The magnetization curve of the spin-(½, 1) Heisenberg chain

Each cell n ∈ ℤ has spins aₙ and bₙ of lengths ½ and 1 (ħ = 1), and

H = H₀ − h Sᶻ_total, with H₀ = Σₙ [aₙ·bₙ + bₙ·aₙ₊₁].

Bound M, the ground state's Sᶻ per cell, for h ≥ 0.

Bounds on energies, M and h are rounded outwards (lower ones down, upper ones up). Widths come from the printed bounds.

Let e(h) be the ground-state energy per cell. At h = 1.5, the translates of

K = 0.4 a₁·b₁ + 0.6 a₂·b₂ + 0.6 b₁·a₂ + 0.4 b₂·a₃ − 0.4 aᶻ₁ − 0.7 aᶻ₂ − 0.4 aᶻ₃ − 0.75 bᶻ₁ − 0.75 bᶻ₂

add up to H. The lowest sectors of K begin at −1.303 for total Sᶻ = −½ (18 states), −2.2185 for ½ (18), −2.214 for 3/2 (12) and −2.106 for 5/2 (5). So e(1.5) ≥ −2.219.

Below, L ≤ e comes in the same way from clusters of up to nine spins, with optimized weights. These are separate certificates, which are not printed, and L(1.5) = −2.2062 improves on the bound from K. A matrix-product state with ⟨H₀⟩ ≤ ε and magnetization m (both rounded safely) gives e ≤ U = ε − hm, rounded up. Reversing all spins shows that M ≥ 0 for h > 0. A ground state at h is a trial state at h′, so (h′ − h)M ≤ U(h) − L(h′), and the best h′ on each side gives the last column. A cluster certificate proves M = 1.5 for h > 3.001.

h | ε | m | U | L | proved M
0 | −1.454 | 0.5 | −1.454 | −1.462 | within ±0.51
0.25 | −1.454 | 0.5 | −1.579 | −1.581 | 0.468 to 0.502
0.5 | −1.454 | 0.5 | −1.704 | −1.7053 | 0.4920 to 0.5019
0.75 | −1.454 | 0.5 | −1.829 | −1.8302 | 0.4960 to 0.5028
1 | −1.454 | 0.5 | −1.954 | −1.9552 | 0.4974 to 0.5044
1.25 | −1.454 | 0.5 | −2.079 | −2.0804 | 0.498 to 0.509
1.5 | −1.454 | 0.5 | −2.204 | −2.2062 | 0.498 to 0.529
1.75 | −1.454 | 0.5 | −2.329 | −2.33621 | 0.49 to 0.70
2 | −1.0141 | 0.7389 | −2.4919 | −2.504 | 0.62 to 0.87
2.25 | −0.7524 | 0.8622 | −2.6923 | −2.707 | 0.75 to 0.97
2.5 | −0.4616 | 0.9845 | −2.9228 | −2.934 | 0.86 to 1.09
2.75 | −0.0702 | 1.1332 | −3.1865 | −3.1953 | 1.01 to 1.26
3 | 1.00001 | 1.5 | −3.49999 | −3.50001 | 1.21 to 1.5
3.25 | 1 | 1.5 | −3.875 | −3.875 | 1.5

The trial energy −1.454 − 0.5h exceeds L(0.25) by at most 0.002 and L(1.5) by at most 0.0022, so 0.5 − 0.002/(h − 0.25) ≤ M ≤ 0.5 + 0.0022/(1.5 − h) in between. For 0.4375 ≤ h ≤ 1.3125, this keeps M within 0.489 to 0.512, where 1/2 is 1/3 of saturation. The trial state at h = 0 has, averaged over n, ⟨aᶻₙ⟩ = −0.292, ⟨bᶻₙ⟩ = 0.792, ⟨aₙ·bₙ⟩ = −0.727 and ⟨bₙ·aₙ₊₁⟩ = −0.727.

At h = 1, the rows 0.5 and 1.5 give (−1.7053 + 1.954)/0.5 ≤ M ≤ (−1.954 + 2.2062)/0.5. That interval depends on the cluster (a run of sites in the order a₁, b₁, a₂, …) as follows. The row a₁…a₃ beats the −2.219 of K on the same cluster, because K has simple weights in place of the optimal ones.

best of up to three clusters of each length, by the sum of both L | L(0.5) | L(1.5) | M(1) | width, as a part of saturation | time
b₁a₂b₂ | −1.805 | −2.44301 | 0.29 to 0.98 | 46% | 0.02 s
a₁…b₂ | −1.751 | −2.255 | 0.40 to 0.61 | 14% | 0.05 s
a₁…a₃ | −1.723 | −2.217 | 0.462 to 0.526 | 4.3% | 0.06 s
a₁…b₃ | −1.7133 | −2.216 | 0.481 to 0.524 | 2.9% | 0.2 s
a₁…a₄ | −1.7086 | −2.2085 | 0.490 to 0.509 | 1.3% | 0.3 s
a₁…b₄ | −1.7068 | −2.2082 | 0.494 to 0.509 | 1.0% | 1 s
first table (up to 9 spins) | −1.7053 | −2.2062 | 0.4974 to 0.5044 | 0.47% | 2 s

The rounded table can't prove an exactly flat plateau, but it limits how wide one can be. A state of magnetization M has ⟨H₀⟩ ≥ L + hM for every row of the first table. To be a ground state it must lie at or below every trial energy, which is possible only between the fields listed here for chosen values of M.

M | ⟨H₀⟩ ≥ | lowest h | highest h
0 | −1.462 | 0 | (−1.454 + 1.462)/0.5 ≤ 0.02
1/2 | −1.4552 | 0 | (−1.0141 + 1.4552)/(0.7389 − 0.5) ≤ 1.85
1 | −0.434 | (−0.434 + 0.7524)/(1 − 0.8622) ≥ 2.31 | (−0.0702 + 0.434)/(1.1332 − 1) ≤ 2.74